21 spin-polarized electrons on Haldane's sphere at 2l = 36 with gate-screened repulsion

N = 21 spin-polarized electrons share the 37 orbitals of one Landau level on a sphere, a finite shell with l = 18. That is the value 2l = (5/3) N + 1 of Jain's ν = 3/5 state. With n_m the number of pairs of angular momentum 2l − m (m odd), and Haldane's pseudopotentials V_m as coefficients,
H = 0.3611 n₁ + 0.1964 n₃ + 0.1406 n₅ + 0.1113 n₇ + 0.093 n₉ + 0.0805 n₁₁ + 0.0715 n₁₃ + 0.0647 n₁₅ + 0.0595 n₁₇ + 0.0554 n₁₉ + 0.0522 n₂₁ + 0.0496 n₂₃ + 0.0475 n₂₅ + 0.0459 n₂₇ + 0.0447 n₂₉ + 0.0438 n₃₁ + 0.0432 n₃₃ + 0.0429 n₃₅.
These are the rounded values for 1/r − 1/√(r² + 100) (in units of e²/εℓ) in the n = 0 Landau level, with r the chord in magnetic lengths ℓ and radius √18. There is no neutralizing background. Bound the ground-state energy E.

Bounds are rounded outwards (lower ones down, upper ones up), and the certificate's constant down. Gaps come from the printed numbers.

The 18 numbers n_m ≥ 0 sum to 210. Spread evenly over the pair states they give 25.335, the mean energy of all 1.3×10¹⁰ states. The occupations 0111110000001111111110000000111111100 of the L_z orbitals give E ≤ 24.056. An unrestricted determinant (0.4 s) gives E ≤ 23.849. Gaps to the best upper bound are given as shares of the 1.486 gained below that mean.

Minimizing ⟨H⟩ over mean n_m, under conditions that every state obeys, bounds E from below. The rank-k density multipole has the square G_k = 21 + 2 Σ R_k(m) n_m ≥ 0, where the 6j symbol in R_k(m) = 37(−1)^m{18 18 36−m; 18 18 k} makes it a polynomial in x = (36 − m)(37 − m)/684 − 1: R₁ = x, R₂ = (684 x² + x − 228)/455. The 16 holes form h_m = n_m − (5/37) w_m ≥ 0 pairs in a channel of w_m states, so n₁ ≥ 355/37, n₃ ≥ 335/37, n₅ ≥ 315/37 and so on.
With G₁ alone, the minimum 16.901 has n₁₁ = 1467/7 and n₁₃ = 3/7, where R₁ ≈ −0.050, −0.193 and G₁ = 0. Dually, with rounded multipliers, every V_m ≥ 0.0836 + 0.0628 R₁, and Σ R_k n_m ≥ −10.5, so E ≥ 210·0.0836 − 10.5·0.0628 ≥ 16.896.
With G₁ and G₂ alone, the minimum 19.651 has n₇ ≈ 149.53, n₉ ≈ 8.28 and n₃₅ ≈ 52.19, where R₂ ≈ −0.389, −0.484, 0.991 and G₁ = G₂ = 0. Dually, again with rounded multipliers, every V_m ≥ 0.0997 + 0.0906 R₁ + 0.0337 R₂, so E ≥ 210·0.0997 − 10.5·0.1243 ≥ 19.631.
With G₁, …, G₃ alone, the minimum 21.537 has n₃ ≈ 16.57, n₅ ≈ 90.93, n₁₉ ≈ 46.49 and n₂₁ ≈ 56.02, where R₃ ≈ −0.302, −0.450, 0.409, 0.293 and G₁ = G₂ = G₃ = 0.
With G₁, …, G₄ alone, the minimum 22.253 has n₃ ≈ 50.20, n₅ ≈ 35.27, n₁₅ ≈ 75.68, n₁₇ ≈ 26.66 and n₃₅ ≈ 22.18, where R₄ ≈ −0.435, −0.218, 0.035, −0.191, 0.971 and G₁ = G₂ = G₃ = G₄ = 0.
Each row gives the bound, and the multipole that its minimum violates most, both from unrounded n_m.
conditions | E ≥ | gap | worst multipole | time
G_k, k ≤ 1 | 16.901 | 468% | G₂ = −188 | <1 ms
G_k, k ≤ 2 | 19.651 | 283% | G₃ = −193 | <1 ms
G_k, k ≤ 3 | 21.537 | 156% | G₄ = −115 | 2 ms
G_k, k ≤ 4 | 22.253 | 107% | G₅ = −100 | 2 ms
G_k, k ≤ 5 | 22.603 | 84% | G₆ = −63 | 3 ms
G_k, k ≤ 6 | 22.831 | 69% | G₁₅ = −52 | 4 ms
G_k, k ≤ 8 | 22.843 | 68% | G₂₄ = −22 | 5 ms
G_k, k ≤ 10 | 22.843 | 68% | G₁₃ = −32 | 4 ms
G_k, k ≤ 12 | 22.846 | 67% | G₁₅ = −37 | 8 ms
G_k, k ≤ 16 | 22.941 | 61% | G₁₇ = −26 | 10 ms
G_k, k ≤ 20 | 22.974 | 59% | G₂₉ = −2.5 | 60 ms
G_k, k ≤ 28 | 22.975 | 59% | G₂₉ = −1.3 | 0.1 s
G_k, k ≤ 36 | 22.975 | 59% | all ≥ 0 | 0.1 s
all G_k, holes | 23.104 | 50% | all ≥ 0 | 0.2 s
Onsager's choice, subtracting the potential's own multipole expansion, gives 20.538 (gap 223%).

A rounded certificate for the full linear program subtracts
0.06921 G₁ + 0.04626 G₂ + 0.02489 G₃ + 0.01024 G₄ + 0.00263 G₅ + 0.00016 G₁₅ + 0.00036 G₁₆ + 0.0001 G₁₇ + 0.00002 G₂₈ + 0.06042 h₁ + 0.00072 h₇ + 0.00093 h₉ + 0.00028 h₁₉ + 0.00024 h₂₁ + 0.00032 h₃₁ + 0.00057 h₃₃ + 0.00058 h₃₅
from H, leaving the constant −2.635333 and pair energies ≥ 0.122563. So E ≥ 210·0.122563 − 2.635333 ≥ 23.102. The best trial state's excess of 0.747 over that sits, by unrounded values, in h₁ (47%), G₃ (15%), G₂ (15%), G₄ (9%), G₁ (8%) and G₅ (3%), with the other 3% in smaller terms. The unrounded certificate, which isn't printed, proves the stronger 23.104.

For cubic O, O†O + OO† has no three-body part, so it constrains the n_m too. Its positivity for O = a†a†a† (T1: 49 blocks up to 6×6, 0.2 s) gives 23.143 (gap 48%). Adding O = a†a†a (T2: 53 blocks up to 18×18, 0.6 s) gives 23.382 (gap 31%). In all, 23.382 ≤ E ≤ 23.849, with the lower bound from the run with T2, whose own certificate isn't printed.

The mean n_m for m ≤ 19 at each optimum, and the structure factor from all the unrounded n_m (uncertified):
m | x | spread evenly | linear program | + T1, T2 | best trial
1 | 0.84 | 22.39 | 9.59 | 11.89 | 15.41
3 | 0.64 | 21.13 | 32.11 | 30.81 | 25.15
5 | 0.45 | 19.86 | 29.61 | 21.01 | 22.41
7 | 0.27 | 18.60 | 7.97 | 14.37 | 16.18
9 | 0.11 | 17.34 | 7.43 | 15.46 | 15.33
11 | −0.05 | 16.08 | 18.84 | 18.08 | 17.15
13 | −0.19 | 14.82 | 26.38 | 17.98 | 17.44
15 | −0.32 | 13.56 | 20.34 | 15.25 | 15.28
17 | −0.44 | 12.30 | 8.09 | 11.76 | 12.17
19 | −0.55 | 11.04 | 4.73 | 9.39 | 9.73
G_k/21 for k = 1, …, 12, linear program: 0, 0, 0, 0, 0, 0.46, 3.18, 0.85, 0.08, 0.86, 0.60, 0.63.
+ T1, T2: 0.00, 0.03, 0.08, 0.17, 0.28, 0.62, 1.70, 1.08, 0.84, 0.64, 0.48, 0.36.
Best trial: 0.04, 0.11, 0.21, 0.31, 0.41, 0.61, 1.32, 0.68, 0.60, 0.58, 0.53, 0.49.

Adding ⟨H⟩ ≤ 23.849 and extremizing each quantity proves that every ground state has 11.80 ≤ ⟨n₁⟩ ≤ 17.95, 14.24 ≤ ⟨n₃⟩ ≤ 32.64, 2.34 ≤ ⟨G₇⟩ ≤ 44.59 and G₁ ≤ 5.76. As L(L + 1) = 342 G₁, its angular momentum is L ≤ 43, out of a possible 168.